A one-dimensional cluster A₂B₂ with contact forces

The real line holds two bosons A of mass 1 and two bosons B of mass 5. H = Σpᵢ²/2mᵢ + Σgᵢⱼδ(xᵢ − xⱼ) over six pairs (ħ = 1), where g(AA) = 0, g(AB) = −4 and g(BB) = −1. Is A₂B₂ stable, and where is the bottom E of its spectrum?

Decimal bounds, including those on the margin of stability, are rounded outwards (lower ones down, upper ones up). Percentages come from the printed bounds.

A pair of reduced mass μ has the cusp exp(−κ|x|), with κ = −μg: κ(AA) = 0 × 1/2 = 0, κ(AB) = 4 × 5/6 = 10/3 and κ(BB) = 1 × 5/2 = 5/2. So AB is bound at −½ × 10/3 × 4 = −20/3 and B₂ is bound at −½ × 5/2 × 1 = −5/4.

Hall–Post: the internal kinetic energy is the sum of the pairs' relative ones with weights (mᵢ + mⱼ)/12, and each weight divides that pair's energy. That gives E ≥ −4 × (20/3)/(1/2) − (5/4)/(5/6) = −329/6 ≥ −54.8334.

Barta: E is at least the least Hψ/ψ of any positive ψ. The product ψ of the six cusps cancels every δ, and decays in each gap at the rate a = Σκ of the pairs spanning it. With vᵢ = −∂ᵢ ln ψ/mᵢ, the four orderings up to reflection have
ordering | a | v | Hψ/ψ = −Σ½mv² | probability
AABB | 20/3, 40/3, 55/6 | −20/3, −20/3, 5/6, 11/6 | −200/9 − 200/9 − 125/72 − 605/72 = −655/12 | 121/482
ABAB | 20/3, 55/6, 55/6 | −20/3, −1/2, 0, 11/6 | −200/9 − 5/8 − 605/72 = −125/4 | 88/241
ABBA | 20/3, 55/6, 20/3 | −20/3, −1/2, 1/2, 20/3 | −200/9 − 5/8 − 5/8 − 200/9 = −1645/36 | 121/482
BAAB | 55/6, 55/6, 55/6 | −11/6, 0, 0, 11/6 | −605/72 − 605/72 = −605/36 | 32/241
The least value, in AABB, proves E ≥ −655/12 ≥ −54.5834. The probabilities go as 1/Πa, halved for ABBA and BAAB with no separate mirror image, and averaging gives E ≤ −112255/2892 ≤ −38.8156.

The v need not be a gradient. Squaring ∂ᵢ + mᵢvᵢ proves E ≥ −max Σ½mv² whenever the separation speeds of two neighbours, before and after their exchange, add up to at least −2g: 0 for AA, 8 for AB and 2 for BB. The optimum rounds to this, with v reversed and negated in mirror images.
ordering | v | Σ½mv²
AABB | −5.74, −5.74, 0.65, 1.65 | 40.8101
ABAB | −6.44, −1.3, 0.31, 2.52 | 40.88585
ABBA | −6.29, −0.5, 0.5, 6.29 | 40.8141
BAAB | −2.86, 0, 0, 2.86 | 40.898
In AABB, for instance, AA has 2 × 0 = 0, AB has 6.39 + 1.61 = 8 with ABAB and BB has 2 × 1 = 2. Hence E ≥ −40.898.

For an upper bound, let the rate in a gap depend freely on the two groups that it separates: a = 6.3 for A–AB₂, 10.6 for B–A₂B, 12.3 for A₂–B₂ and 10.7 for AB–AB.
ordering | probability | v | Σ½mv² | contacts Σga
AABB | 0.2892 | −6.3, −6, 0.34, 2.12 | 49.37 | −49.2 − 10.6 = −59.8
ABAB | 0.3324 | −6.3, −0.88, 0.1, 2.12 | 33.02 | −25.2 − 42.8 − 42.4 = −110.4
ABBA | 0.2796 | −6.3, −0.88, 0.88, 6.3 | 43.56 | −25.2 − 10.7 − 25.2 = −61.1
BAAB | 0.0988 | −2.12, −0.1, 0.1, 2.12 | 22.48 | −42.4 − 42.4 = −84.8
The unrounded entries give E ≤ −39.7972, and sums of 3, 8 and 24 such functions, with identical particles told apart and then symmetrized, give −39.9987, −40.1128 and −40.1442 (1.3 s).

Against E ≤ −40.1442, relative gaps are 37% for Hall–Post, 36% for Barta and 1.7% for the unrounded v, whose bound is −40.8398 (10 ms). Uncertified, the optimum's multipliers (and the trial state) give probability 0.298 (0.328) to ABAB, 0.335 (0.306) to AABB and 0.299 (0.281) to ABBA, the trial state's three likeliest orderings, while ⟨δ⟩ is 2.89 (2.87) for AA, 4.77 (4.65) for AB and 5.39 (5.86) for BB.

The same bound on the fragments gives thresholds of at least −20.3514 for A + AB₂, at least −13.4273 for B + A₂B, −40/3 for AB + AB and −5/4 for A₂ + B₂. So A₂B₂ is stable, by at least 19.7928, or about 49% of |E|.